One electron on the bare nuclei of C₂H₅NO (SMILES NCC=O)

The 9 nuclei of C₂H₅NO are fixed by this idealized Z-matrix, in bohr and degrees:
N1
C2 N1 2.75
C3 C2 2.85 N1 111
O4 C3 2.3 C2 124 N1 0
H5 N1 1.95 C2 108 C3 55
H6 N1 1.95 C2 108 C3 −55
H7 C2 2.05 N1 110 H5 175
H8 C2 2.05 N1 110 H5 −65
H9 C3 2.1 C2 115 N1 180
One nonrelativistic electron in ℝ³ has H = −½Δ − Σ Zᵢ/rᵢ in atomic units. We enclose the deepest levels of this ion, C₂H₅NO³¹⁺.

Bounds are rounded outwards (lower ones down, upper ones up). Percentages come from the printed numbers.

Near a nucleus Z, the other 8 attract by Φ + U₁ + U₂ + …, where the multipole Uₗ has the angular mean square (Mₗrˡ)²/(2l+1), so M₁ is the field. Its 1s level should be near e = −Z²/2 − Φ. Distances are shown rounded, but all sums use them unrounded.
N1: Φ = 6/2.75 + 6/4.62 + 8/5.16 + 2×1/1.95 + 2×1/3.95 + 1/6.50 ≈ 6.716, so e ≈ −31.216. The fields, 0.79 from C2, 0.30 from O4, 0.28 from C3, 0.26 from H5 and 4 more, combine to M₁ = 1.33; M₂ = 0.238 and M₃ = 0.184.
C2: Φ = 7/2.75 + 6/2.85 + 8/4.55 + 2×1/3.83 + 2×1/2.05 + 1/4.19 ≈ 8.143, so e ≈ −26.143. The fields, 0.93 from N1, 0.74 from C3, 0.39 from O4, 0.24 from H7 and 4 more, combine to M₁ = 1.10; M₂ = 0.258 and M₃ = 0.257.
C3: Φ = 7/4.62 + 6/2.85 + 8/2.3 + 2×1/4.90 + 2×1/4.002 + 1/2.1 ≈ 8.484, so e ≈ −26.484. The fields, 1.5 from O4, 0.74 from C2, 0.33 from N1, 0.23 from H9 and 4 more, combine to M₁ = 1.28; M₂ = 0.688 and M₃ = 0.362.
O4: Φ = 7/5.16 + 6/4.55 + 6/2.3 + 2×1/4.87 + 2×1/5.84 + 1/3.83 ≈ 6.295, so e ≈ −38.295. The fields, 1.1 from C3, 0.29 from C2, 0.26 from N1, 0.068 from H9 and 4 more, combine to M₁ = 1.69; M₂ = 0.542 and M₃ = 0.216.

Cutting space into disjoint balls and their exterior, with Neumann conditions, lowers every level. For a nucleus alone in a ball of radius d, the slopes of hydrogen's regular s and p solutions at Zd give floors, in units of Z²: O (d = 1.1) has its first two levels above −0.501×64 and −0.151×64; N (d = 0.8) has its first two levels above −0.503×49 and −0.181×49; C (d = 0.9) has its first two levels above −0.504×36 and −0.183×36; H (d = 0.6) has no level under −2.557. In O4's ball the others attract by at most Σ Z/(distance − 1.1) ≈ 7/4.06 + 6/3.45 + 6/1.2 + 2×1/3.77 + 2×1/4.74 + 1/2.73, which rounds up to 9.8. The exterior's potential is harmonic, so it is lowest on some ball's surface. For each ball, here are that attraction, the floors under its first two levels, and the floor under the potential on its surface.
ball | others | first | second | surface
N1 | 9.1 | −33.8 | −18.0 | −17.9
C2 | 11.8 | −30.0 | −18.4 | −18.5
C3 | 12.7 | −30.9 | −19.3 | −19.4
O4 | 9.8 | −41.9 | −19.5 | −17.1
H5 (the worst H) | 11.4 | −14.0 | – | −13.1
So at most 4 levels lie under ρ = −19.5, set by O4's second level, and the ground energy is at least −41.9, against −512 for the united atom.

With that count, Temple's lower bound lies about σ²/(−19.5 − e) under the energy of a trial function with variance σ². A plain 1s has σ² ≈ M₁²/Z² + 9M₂²/2Z⁴ + 45M₃²/Z⁶. The factor 1 + Σ Uₗ(1/(lZ²) + r/((l+1)Z)), over l ≤ L, cancels those multipoles and gains about 9M₁²/4Z⁴ + 15M₂²/2Z⁶ + 525M₃²/8Z⁸.
N1: σ² ≈ 1.33²/49 + 0.238²/534 + 0.184²/2614 ≈ 0.036, and with every remainder bounded it is at most 0.037, costing 0.037/11.7 = 0.0032. Polarizing gains 0.0017 + 3.6×10⁻⁶ + 3.9×10⁻⁷, and leaves σ² ≤ 0.00019, 4.1×10⁻⁵, 2.5×10⁻⁵ for L = 1, 2, 3.
C2: σ² ≈ 1.10²/36 + 0.258²/288 + 0.257²/1037 ≈ 0.034, and with every remainder bounded it is at most 0.035, costing 0.035/6.64 = 0.0053. Polarizing gains 0.0021 + 1.1×10⁻⁵ + 2.6×10⁻⁶, and leaves σ² ≤ 0.00040, 0.00014, 5.1×10⁻⁵ for L = 1, 2, 3.
C3: σ² ≈ 1.28²/36 + 0.688²/288 + 0.362²/1037 ≈ 0.047, and with every remainder bounded it is at most 0.048, costing 0.048/6.98 = 0.0069. Polarizing gains 0.0028 + 7.6×10⁻⁵ + 5.1×10⁻⁶, and leaves σ² ≤ 0.0022, 0.00031, 0.00012 for L = 1, 2, 3.
O4: σ² ≈ 1.69²/64 + 0.542²/910 + 0.216²/5825 ≈ 0.045, and with every remainder bounded it is at most 0.046, costing 0.046/18.8 = 0.0024. Polarizing gains 0.0016 + 8.4×10⁻⁶ + 1.8×10⁻⁷, and leaves σ² ≤ 0.00046, 3.3×10⁻⁵, 2.1×10⁻⁵ for L = 1, 2, 3.

Lehmann's method treats the 4 functions together: if (H−λ)(H−ρ) is negative on the span of m of them, m levels lie between λ and ρ. Terms between sites are bounded by Cauchy–Schwarz. This and Ritz's upper bounds take 0.4 s of interval arithmetic. The table has each level's enclosure without polarization, its widths before rounding as L grows, and the best enclosure.
level | near | L=0 | widths at L=1, 2, 3 | best | width/Φ
1 | O4 | [−38.2978, −38.2953] | 2×10⁻⁵, 2×10⁻⁶, 1×10⁻⁶ | [−38.2969512, −38.2969501] | 2×10⁻⁵%
2 | N1 | [−31.2196, −31.2163] | 2×10⁻⁵, 3×10⁻⁶, 2×10⁻⁶ | [−31.218064, −31.218061] | 4×10⁻⁵%
3 | C3 | [−26.4913, −26.4844] | 0.0003, 4×10⁻⁵, 2×10⁻⁵ | [−26.48737, −26.48735] | 0.0002%
4 | C2 | [−26.1485, −26.1432] | 6×10⁻⁵, 2×10⁻⁵, 8×10⁻⁶ | [−26.145405, −26.145395] | 0.0001%

The C levels spread over at least 0.341, from C3 up to C2. To more digits C3's e is in [−26.4844109, −26.4844108], so level 3 lies between 0.00293 and 0.00296 below it. The balls' −41.9 was 9.4% too low.